Ground-state bootstrap of four planar rotors with ferromagnetic coupling

The angles φⱼ have period 2π, and nⱼ = −i ∂/∂φⱼ has no cut-off. H = n₁² + 2n₂² + n₃² + n₄² + V, with
  V = −2 cos φ₂ − 4 cos φ₄ − 4 cos(φ₁ − φ₄) − 4 cos(φ₂ − φ₄) − 4 cos(φ₃ − φ₄).
Bound the ground energy E₀ on both sides.

Bounds, including derived ones, are rounded outwards (lower ones down, upper ones up). Gaps and growth factors come from the printed numbers.

The ground state is invariant under (φ₁, φ₂, φ₃, φ₄) → (−φ₁, −φ₂, −φ₃, −φ₄) and (φ₁, φ₃) → (φ₃, φ₁). For an angle θ, write i[H, θ] = 2κm with [θ, m] = i, and V′ = i[m, V]. The stationarity of m sin tθ is the recursion 2κt⟨m cos tθ m⟩ = ⟨V′ sin tθ⟩ − ½κt³⟨cos tθ⟩. For instance, at t = 1:
  θ = φ₁ − φ₄: κ = 2, m = 0.5n₁ − 0.5n₄, V′ = −2 sin φ₄ + 4 sin(φ₁ − φ₄) + 2 sin(φ₂ − φ₄) + 2 sin(φ₃ − φ₄)
    ⟨m cos θ m⟩ = 0.5 + 0.25⟨cos φ₁⟩ − 0.25⟨cos(φ₁ − φ₄)⟩ + 0.25⟨cos(φ₁ − φ₃)⟩ + 0.25⟨cos(φ₁ − φ₂)⟩ − 0.25⟨cos(φ₁ − 2φ₄)⟩ − 0.5⟨cos(2φ₁ − 2φ₄)⟩ − 0.25⟨cos(φ₁ + φ₂ − 2φ₄)⟩ − 0.25⟨cos(φ₁ + φ₃ − 2φ₄)⟩
  θ = φ₂: κ = 2, m = n₂, V′ = 2 sin φ₂ + 4 sin(φ₂ − φ₄)
    ⟨m cos θ m⟩ = 0.25 − 0.25⟨cos φ₂⟩ + 0.5⟨cos φ₄⟩ − 0.25⟨cos 2φ₂⟩ − 0.5⟨cos(2φ₂ − φ₄)⟩
  θ = φ₂ − φ₄: κ = 3, m = (2n₂ − n₄)/3, V′ = (4 sin φ₂ − 4 sin φ₄ + 4 sin(φ₁ − φ₄) + 12 sin(φ₂ − φ₄) + 4 sin(φ₃ − φ₄))/3
    ⟨m cos θ m⟩ = (12 + 4⟨cos φ₂⟩ + 4⟨cos φ₄⟩ + 4⟨cos(φ₁ − φ₂)⟩ − 9⟨cos(φ₂ − φ₄)⟩ + 4⟨cos(φ₂ − φ₃)⟩ − 4⟨cos(2φ₂ − φ₄)⟩ − 4⟨cos(φ₂ − 2φ₄)⟩ − 4⟨cos(φ₁ + φ₂ − 2φ₄)⟩ − 12⟨cos(2φ₂ − 2φ₄)⟩ − 4⟨cos(φ₂ + φ₃ − 2φ₄)⟩)/36

For a real periodic F, H is the local energy ε = (H exp F)/exp F plus a positive form in the operators ∂ⱼ − ∂ⱼF. Take
  F = 0.67 cos φ₂ + 0.81 cos φ₄ + 0.65 cos(φ₁ − φ₄) + 0.37 cos(φ₂ − φ₄) + 0.65 cos(φ₃ − φ₄)
  ∂₁F = −0.65 sin(φ₁ − φ₄)
  ∂₂F = −0.67 sin φ₂ − 0.37 sin(φ₂ − φ₄)
  ∂₃F = −0.65 sin(φ₃ − φ₄)
  ∂₄F = −0.81 sin φ₄ + 0.65 sin(φ₁ − φ₄) + 0.37 sin(φ₂ − φ₄) + 0.65 sin(φ₃ − φ₄)
  ε = −1.8273 − 0.5265 cos φ₁ − 0.9597 cos φ₂ − 0.5265 cos φ₃ − 3.6858 cos φ₄ − 2.7 cos(φ₁ − φ₄) − 0.4225 cos(φ₁ − φ₃) − 0.2405 cos(φ₁ − φ₂) + 0.4489 cos 2φ₂ − 2.89 cos(φ₂ − φ₄) − 0.2405 cos(φ₂ − φ₃) − 2.7 cos(φ₃ − φ₄) + 0.32805 cos 2φ₄ + 0.5265 cos(φ₁ − 2φ₄) + 0.4958 cos(2φ₂ − φ₄) + 0.2997 cos(φ₂ − 2φ₄) + 0.5265 cos(φ₃ − 2φ₄) + 0.4225 cos(2φ₁ − 2φ₄) + 0.2405 cos(φ₁ + φ₂ − 2φ₄) + 0.4225 cos(φ₁ + φ₃ − 2φ₄) + 0.20535 cos(2φ₂ − 2φ₄) + 0.2405 cos(φ₂ + φ₃ − 2φ₄) + 0.4225 cos(2φ₃ − 2φ₄)
A sum of squares proves ε ≥ −12.7, so E₀ ≥ −12.7.

At level L, an operator O combines products of up to L of V's exponentials, and of up to L − 1 with one nⱼ. Every state has ⟨O†O⟩ ≥ 0, and the ground state is stationary and has ⟨O†[H, O]⟩ ≥ 0 too. The least and greatest ⟨H⟩ that they allow bound E₀, by exactly checked semidefinite duals. The gap is from the lower bound to the best trial energy, relative to the zero-point energy, E₀ − min V ≈ 7.19.

L | operators | lower, from ⟨O†O⟩ alone | lower | upper | gap | seconds
1 | 15 | −11.52 | −11.39 | none | 0.081 | 0.1
2 | 99 | −10.859 | −10.825 | −8.42 | 0.0021 | 17

Trial states give E₀ ≤ −10.43 (a product state) and E₀ ≤ −10.810 (all |nⱼ| ≤ 6). With constraints left out at level 2:

restriction | lower | distance from the best trial energy grows by
no new operator uses φ₁ − φ₄ or φ₃ − φ₄ | −11.06 | ×17
no new operator uses φ₂ | −10.833 | ×1.5
no new operator uses φ₄ | −10.836 | ×1.7

The constraints bound other means too. The last two columns are uncertified.

mean of | certified at level 2, with ⟨H⟩ ≤ the trial energy | an optimum of ⟨O†O⟩ ≥ 0 at level 1 | product state
cos(φ₁ − φ₄) | [0.7648, 0.7730] | 0.77 | 0.74
cos(φ₂ − φ₄) | [0.736, 0.747] | 0.75 | 0.71
cos φ₂ | [0.759, 0.772] | 0.77 | 0.79
cos φ₄ | [0.8682, 0.8729] | 0.87 | 0.90

O = −0.1 sin φ₂ − sin φ₄ − 0.4 sin(φ₁ − φ₄) − 0.4 sin(φ₃ − φ₄) has zero mean, ⟨O[H, O]⟩ ≤ 0.349 and ⟨O²⟩ ≥ 0.186, so E₁ − E₀ ≤ 1.877 (diagonalization gives 1.449). The harmonic approximation min V + ½Σω, with min V ≈ −18 and ω ≈ 1.60, 2.83, 4.34, 6.53, gives −10.35, which is provably too high.